Bose–Bose mixture on the dimerized chain at filling 1 + 1

Each site of the infinite dimerized chain (odd and even bonds alternate) holds any number of bosons a and b, with n = n_a + n_b. A site has 1 odd bond and 1 even bond.
H = −Σ_odd K_ij − ½ Σ_even K_ij + Σ u_i, with K_ij = a_i†a_j + ½b_i†b_j + h.c. and u = 3n_a(n_a − 1) + 3n_b(n_b − 1) + (3/2)n_a n_b.
Bound e, the lowest energy per site at mean density ⟨n_a⟩ = 1 and ⟨n_b⟩ = 1.

Bounds and percentage ranges are rounded outwards (lower ends down, upper ends up). Gaps and other percentages come from the printed numbers.

Anderson's bound writes H as a sum of overlapping cluster Hamiltonians h, each at least its lowest level. A chemical potential handles the density: replacing u by v = u − 2n shifts e by −4. Each h conserves N = Σ n, so small N can be diagonalized (levels at or near the minimum are rounded down, to certified floors). For the tail of large N, h is bounded by a sum of one-site floors, since K_ij ≤ κ_i + κ_j with κ = n_a + ½n_b, and minimizing over the composition gives u ≥ (15/8)n² − 3n. Of the coefficients of n_a and n_b, the lower is used for n.
An odd bond has h = −K₁₂ + (2/3)(v₁ + v₂). On |ab, ab⟩, |a², b²⟩, |ab², a⟩, |a²b, b⟩, |a²b², 0⟩ (symmetrized) it is [−10/3, 0, −1, −2, 0; 0, 8/3, −√2, −½√2, 0; −1, −√2, 2/3, 0, −√2; −2, −½√2, 0, 2/3, −½√2; 0, 0, −√2, −½√2, 20/3]. For N = 0…5 the lowest levels, with their (N_a, N_b), are 0, −2.333 (1, 0), −3.748 (1, 1), −4.354 (2, 1), −4.4015 (2, 2), −2.202 (3, 2). For whole n the floor is 1.25n² − (13/3)n ≥ 2n − 7.75 on each end, so h ≥ 2N − 15.5, which is at least −3.5 from N = 6 on.
An even bond has 1/2 times the h of an odd bond.
So e ≥ 4 + 1/2 × (−4.4015) + 1/2 × (−2.2008) ≥ 0.698.

For the star of bonds around a site, let h be 0.74u − 2.9n_a − 3.21n_b at the centre, plus 0.25u − 0.86n_a − 1.08n_b − 0.5K for its odd neighbour, plus 0.01u + 0.1n_a − 0.03n_b − 0.25K for its even neighbour. For N = 0…8 the lowest levels, with their (N_a, N_b), are 0, −3.244 (0, 1), −5.3 (1, 1), −6.368 (1, 2), −7.008 (2, 2), −7.0613 (2, 3), −7.055 (3, 3), −7.034 (3, 4), −6.955 (3, 5), and none is below −6.853 from there to N = 19. For whole n the floor is 1.3875n² − 5.87n ≥ 0.3n − 6.79 on the centre, 0.46875n² − 2.11n ≥ 0.3n − 3.01125 on one tip and 0.01875n² − 0.185n ≥ 0.3n − 3.13625 on one tip, so h ≥ 0.3N − 12.9375, which is at least −6.9375 from N = 20 on. The stars add up to H with u replaced by u − 3.66n_a − 4.32n_b, so e ≥ 7.98 − 7.0613 ≥ 0.918.

Trial states bound e from above. The best Gutzwiller product of one-site states that was found has probabilities P(0), P(1), … ≈ <0.001, 0.090, 0.821, 0.088, 0.001, <0.001, … with |⟨a⟩| = 0.67 and |⟨b⟩| = 0. From its unrounded amplitudes, on-site energy 2.05 and hopping −0.674 give e ≤ 1.376. Products of clusters of 2 sites, holding all the odd bonds, give 1.116. A pair gas starts from n = 2 everywhere, with energy 1.5. Exciting a bond to the normalized first-order correction to its two sites costs Δ = 6, with matrix element τ = √5 and ½√5 on odd and even bonds. Let ψ be the square root of a distribution that excites disjoint bonds with weight y² each, y = 0.32 and 0.15. As ψ ≥ 0 and no off-diagonal element of H is positive, other hops can be dropped, and a bond that is excited with probability w adds at most w(Δ − 2τ/y). The monomer–dimer recursion gives w ≥ 0.08953 and 0.01824. With 1/2 and 1/2 bonds per site that adds at most −0.438, so e ≤ 1.062. Matrix-product states of bond dimension 2, 4 and 8 give 1.236, 1.062 and 1.006.

In the table, a cluster's bonds first have equal weights within a class, each with its share of its ends. Then each u, n_a, n_b and bond gets its own weight. The chemical potential is optimized for every entry. Sectors up to the listed N are certified one by one, on symmetric states, which hold the lowest level by Perron–Frobenius. An asterisk means that the tail's floor is reached, so a higher N could do better. Gaps from the reweighted bounds to 1.006 are relative to T = 0.941, the size of the hopping energy in the matrix-product state.
clusters | sites | N ≤ | states in the largest sector | e ≥ (equal) | e ≥ (reweighted) | gap | seconds
bonds | 2, 2 | 18 | 50 | 0.698 | 0.698 | 33% | 2
stars | 3 | 20 | 4356 | 0.878 | 0.925* | 8.6% | 29
4 consecutive sites | 4, 4 | 15 | 9900 | 0.921 | 0.966* | 4.3% | 39

For the 4 consecutive sites, leaving the weights of n, of u or of the bonds unoptimized gives 0.938, 0.926 or 0.942. With all weights free, also making equivalent sites agree on every P(n) up to n = 5 gives 0.967. Thus 0.967 ≤ e ≤ 1.006, and the Gutzwiller bound is too high by 39% to 44% of T.

With the hopping scaled by s, using reweighted bonds:
s | e ≥ | Gutzwiller e ≤
1/4 | 1.442 | 1.501
1/2 | 1.276 | 1.501
3/4 | 1.021 | 1.494
5/4 | 0.325 | 1.176
3/2 | −0.087 | 0.918
2 | −0.987 | 0.223
As e is concave in s, the true hopping energy at s = 1 is at least (−0.987 − 1.006)/1 = −1.993 and at most (1.006 − 1.442)/0.75 < −0.581.